Glauber dynamics of the Ising model with mixed couplings on the anisotropic triangular lattice

Every site of the anisotropic triangular lattice (each site has 4 slanted bonds and 2 horizontal bonds) has a spin + or −. A configuration's weight has a factor 4/5 per slanted bond with equal spins and 5/3 per horizontal bond with equal spins. At rate 1 each site is redrawn given the rest. Bound the generator's least nonzero decay rate Δ, for all large periodic systems whose sides are multiples of 6 cells.

All bounds and ranges are rounded outwards (lower limits down, upper ones up). The percentage width comes from the printed bounds.

Dobrushin's bound. A one-site difference between two coupled copies heals at rate 1. It spreads to a neighbour no faster than its influence, the total variation by which it changes that neighbour's law. So Δ ≥ 1 − Σ influence. Throughout, outside neighbours are treated as independent, even if shared or adjacent, which only adds cases. A site's law, as one neighbour (the partner) changes, with one row for each value of its odds:
other neighbours | odds +:− without the partner | P(+) if the partner is +, − | influence (decimals rounded up)
slanted bond (largest only):
slanted +++, horizontal ++ | 64:45 | 256/481, 16/25 | 0.1078
slanted +++, horizontal +− | 64:125 | 256/881, 16/41 | 0.0997
slanted ++−, horizontal ++ | 20:9 | 16/25, 25/34 | 81/850
slanted ++−, horizontal +− | 4:5 | 16/41, 1/2 | 9/82
slanted +−−, horizontal +− | 5:4 | 1/2, 25/41 | 9/82
slanted +−−, horizontal −− | 9:20 | 9/34, 9/25 | 81/850
slanted −−−, horizontal +− | 125:64 | 25/41, 625/881 | 0.0997
slanted −−−, horizontal −− | 45:64 | 9/25, 225/481 | 0.1078
horizontal bond (largest only):
slanted ++++, horizontal + | 256:375 | 256/481, 256/881 | 0.2417
slanted +++−, horizontal + | 16:15 | 16/25, 16/41 | 256/1025
slanted +++−, horizontal − | 48:125 | 16/41, 144/769 | 0.2030
slanted ++−−, horizontal + | 5:3 | 25/34, 1/2 | 4/17
slanted ++−−, horizontal − | 3:5 | 1/2, 9/34 | 4/17
slanted +−−−, horizontal + | 125:48 | 625/769, 25/41 | 0.2030
slanted +−−−, horizontal − | 15:16 | 25/41, 9/25 | 256/1025
slanted −−−−, horizontal − | 375:256 | 625/881, 225/481 | 0.2417
With the largest influences rounded up, 1 − (4·9/82 + 2·0.2498) gives Δ ≥ 0.0613.

Pairs. Minus the generator is a sum H of projectors hₓ = 1 − (conditional average over site x), which commute unless adjacent, so H² ≥ H + Σ{h,h′} over bonds. Also {h,h′} ≥ −c(h + h′), with c the two sites' maximal correlation given the rest. The largest distinct values:
bond | their odds without each other | joint weights | c²
slanted | 4:5, 4:5 | [[16,25], [25,25]] | 225²/(41·50·41·50) = 81/6724
horizontal | 16:15, 16:15 | [[256,144], [144,225]] | 36864²/(400·369·400·369) = 0.0624
So the largest c on each bond equals the largest influence, and this gains nothing on Dobrushin.

The coefficient of h may depend on the other sites, which h leaves alone. An exact check shows {h,h′} + ah + a′h′ ≥ 0 with these a, listed by the site's odds without its partner, for partner +, −:
slanted bond: 64:45 → 0.118, 0.101; 64:125 → 0.106, 0.098; 576:3125 → 0.064, 0.058; 125:36 → 0.077, 0.083; 3125:576 → 0.058, 0.064; 125:64 → 0.098, 0.106; 20:9 → 0.094, 0.1; 36:125 → 0.083, 0.077; 45:64 → 0.101, 0.118; 4:5 → 0.114, 0.107; 5:4 → 0.107, 0.114; 9:20 → 0.1, 0.094
horizontal bond: 256:375 → 0.201, 0.315; 768:3125 → 0.136, 0.308; 3125:768 → 0.308, 0.136; 375:256 → 0.315, 0.201; 16:15 → 0.245, 0.256; 48:125 → 0.179, 0.283; 125:48 → 0.283, 0.179; 5:3 → 0.261, 0.222; 15:16 → 0.256, 0.245; 3:5 → 0.222, 0.261
Over its bonds, a site's a add up, for example, to 0.101 + 3·0.094 + 2·0.245 = 0.873 amid slanted +++−, horizontal ++; 0.098 + 3·0.114 + 0.256 + 0.179 = 0.875 amid slanted +++−, horizontal +−; 2·0.077 + 2·0.1 + 2·0.261 = 0.876 amid slanted ++−−, horizontal ++; 2·0.107 + 2·0.107 + 0.222 + 0.222 = 0.872 amid slanted ++−−, horizontal +−; 2·0.077 + 2·0.1 + 2·0.261 = 0.876 amid slanted ++−−, horizontal −−; 0.098 + 3·0.114 + 0.179 + 0.256 = 0.875 amid slanted +−−−, horizontal +−; 0.101 + 3·0.094 + 2·0.245 = 0.873 amid slanted +−−−, horizontal −−. The largest possible sum is 0.876, so Δ ≥ 0.124.

Clusters. A semidefinite program shares the products in H² among the bonds and the connected sets of k sites, so that each set's Σb{h,h′} + Σah is ≥ 0 for every boundary. Then Δ ≥ 1 − Σa, summed over the sets that contain a site.
k | shapes | boundary cases | Δ ≥ (each a constant) | Δ ≥ (each a depends on the neighbours) | unknowns in the latter | seconds
2 | 2 | 133 | 0.0614 | 0.128 | 44 | 0.08
3 | 4 | 2394 | 0.0883 | 0.151 | 274 | 6
Without the positive products of non-neighbours, k = 3 gives 0.149.

Upper bound. Δ ≤ ⟨H²⟩/⟨H⟩ for any test function. Take Σεₓuₓ, with u = 1, −1 on +, − and ε changing sign across slanted bonds only. With dₓ = hₓuₓ, the ratio is 1 + 2Σ_bonds Re(ε*ε′)⟨dd′⟩/Σ_sites |ε|²⟨d²⟩. Each average lies between its extremes over all boundary conditions of a surrounding patch:
patch | ⟨d²⟩ | ⟨dd′⟩ slanted | ⟨dd′⟩ horizontal | Δ ≤
10 sites (0.03 s) | 0.702 to 0.842 | 0.0585 to 0.0813 | −0.186 to −0.146 | 0.376
14 sites (0.05 s) | 0.729 to 0.829 | 0.0626 to 0.0792 | −0.185 to −0.152 | 0.332
20 sites (0.7 s) | 0.766 to 0.812 | 0.067 to 0.0768 | −0.179 to −0.161 | 0.274
Per cell, the last is 1 + (−4·0.067 − 2·0.161)/(0.812). So 0.151 ≤ Δ ≤ 0.274, a width of 45% of the upper bound.